Critical couplings of the finite-range well r³(1 − r⁴), from Birman–Schwinger traces

In the continuum in three dimensions, H = −∇² − g v(r) (ħ = 1, mass ½), with v(r) = r³(1 − r⁴) for r < 1 and v = 0 beyond. Bound states with ℓ = 0 appear at couplings g₁ < g₂ < …. Bound the first two from the sums Tₙ = Σⱼ gⱼ⁻ⁿ, then repeat for ℓ = 1 and for ℓ = 2.

Bounds are rounded outwards (lower ones down, upper ones up). Percentages come from the printed numbers.

At zero energy the radial function is f, with f″ + 2f′/r = −g v f and f(0) = 1. It joins 1/r at r = 1 when the Jost function D(g) = f(1) + f′(1) vanishes. In f = Σ(−g)ⁿfₙ, with f₀ = 1, the step from v fₙ to fₙ₊₁ turns r^p into r^(p+2)/((p + 2)(p + 3)). With D = Σ(−g)ⁿdₙ, so that dₙ₊₁ = ∫₀¹ r v fₙ dr:

v f₀ = r³ − r⁷
f₁ = r⁵/30 − r⁹/90
d₁ = 1/5 − 1/9 = 4/45 ≈ 0.08888889
v f₁ = r⁸/30 − 2r¹²/45 + r¹⁶/90
f₂ = r¹⁰/3300 − r¹⁴/4725 + r¹⁸/30780
d₂ = 1/300 − 1/315 + 1/1620 = 11/14175 ≈ 0.0007760141
d₃ = 23228/9198795375, d₄ ≈ 4.285173×10⁻⁹

Decimals are shown rounded, and later steps use unrounded values. D is the determinant Π(1 − g/gⱼ) of a positive kernel, so T₁ = d₁, T₂ = d₁T₁ − 2d₂, and so on by Newton's identities:

T₂ = 16/2025 − 22/14175 = 2/315 ≈ 0.006349206
T₃ = 8/14175 − 44/637875 + 23228/3066265125 = 544/1081575 ≈ 0.0005029702
T₄ ≈ 0.00004470846 − 4.927074×10⁻⁶ + 2.244545×10⁻⁷ − 1.714069×10⁻⁸ ≈ 0.00003998870

Positivity means Tₙ^(−1/n) < g₁ < Tₙ₋₁/Tₙ. By Bonferroni's inequalities, the first zero of D cut off at order n is a lower bound for odd n and an upper one for even n. A validated node count gives 12.5752610 < g₁ < 12.5752611, and brackets give each printed bound's relative error, from the middle of that interval.

n | Tₙ^(−1/n) | Tₙ₋₁/Tₙ | zero at order n
1 | 11.2 (11%) | none | 11.2 (11%)
2 | 12.549 (0.21%) | 14.0 (11%) | 12.647 (0.57%)
3 | 12.57436 (0.0072%) | 12.624 (0.39%) | 12.5737 (0.012%)
4 | 12.575222 (0.00031%) | 12.5779 (0.021%) | 12.575281 (0.00016%)

Four traces also define a 2×2 Ritz problem, (T₁ − gT₂)(T₃ − gT₄) = (T₂ − gT₃)², or g² − 393.5591g + 4791.335 = 0. Its roots G₁ ≈ 12.5762501 and G₂ ≈ 380.98 give g₁ ≤ 12.57626, 2.6 times closer than T₃/T₄, and g₂ ≤ 381. Taking G₂⁻⁴ ≈ 4.75×10⁻¹¹ out of T₄ gives g₁ ≥ 12.575226, barely above 12.575222. Taking G₁⁻² ≈ 0.0063226 out of T₂ gives g₂ ≥ 193, which is 9.4% below the node count's g₂ ≈ 213.00.

For ℓ = 1, the divisor is (p + 2)(p + 5) and D = f(1) + f′(1)/3:
v f₀ = r³ − r⁷
f₁ = r⁵/40 − r⁹/108
d₁ = 1/15 − 1/27 = 4/135 ≈ 0.02962963
v f₁ = r⁸/40 − 37r¹²/1080 + r¹⁶/108
f₂ = r¹⁰/5200 − 37r¹⁴/257040 + r¹⁸/40824
d₂ = 1/1200 − 37/45360 + 1/5832 = 193/1020600 ≈ 0.0001891044
d₃ ≈ 5.130826×10⁻⁷, d₄ ≈ 7.665298×10⁻¹⁰
T₂ = 16/18225 − 193/510300 = 17/34020 ≈ 0.0004997061
T₃ = 17/1148175 − 193/34445250 + 5120491/3326618909250 = 79412/7392486465 ≈ 0.00001074226
T₄ ≈ 3.182891×10⁻⁷ − 9.449664×10⁻⁸ + 1.520245×10⁻⁸ − 3.066119×10⁻⁹ ≈ 2.359288×10⁻⁷
Then g² − 649.2780g + 27444.74 = 0, so 45.3741 ≤ g₁ ≤ 45.452 and, from T₂, 252 ≤ g₂ ≤ 604.

For ℓ = 2, the divisor is (p + 2)(p + 7) and D = f(1) + f′(1)/5:
v f₀ = r³ − r⁷
f₁ = r⁵/50 − r⁹/126
d₁ = 1/25 − 1/45 = 4/225 ≈ 0.01777778
v f₁ = r⁸/50 − 44r¹²/1575 + r¹⁶/126
f₂ = r¹⁰/7500 − 22r¹⁴/209475 + r¹⁸/52164
d₂ = 1/2500 − 22/55125 + 1/11340 = 221/2480625 ≈ 0.00008909045
d₃ ≈ 2.067006×10⁻⁷, d₄ ≈ 2.752400×10⁻¹⁰
T₂ = 16/50625 − 442/2480625 = 38/275625 ≈ 0.0001378685
T₃ = 152/62015625 − 884/558140625 + 66095132/106587557015625 ≈ 1.487267×10⁻⁶
T₄ ≈ 2.644030×10⁻⁸ − 1.228277×10⁻⁸ + 3.674677×10⁻⁹ − 1.100960×10⁻⁹ ≈ 1.673125×10⁻⁸
Then g² − 975.1727g + 78444.44 = 0, so 87.928 ≤ g₁ ≤ 88.47 and, from T₂, 314 ≤ g₂ ≤ 887.

In these two cases node counts give g₁ ≈ 45.3803 and 87.989, and g₂ ≈ 294.31 and 384.56, so g₂/g₁ goes from 16.9 to 6.49 and 4.37. Bargmann's 1/T₁ now falls short of g₁ by 26% and 36%, and T₂^(−1/2) by 1.4% and 3.2%. Since 88.47 < 193, the first ℓ = 2 level binds before the second ℓ = 0 level.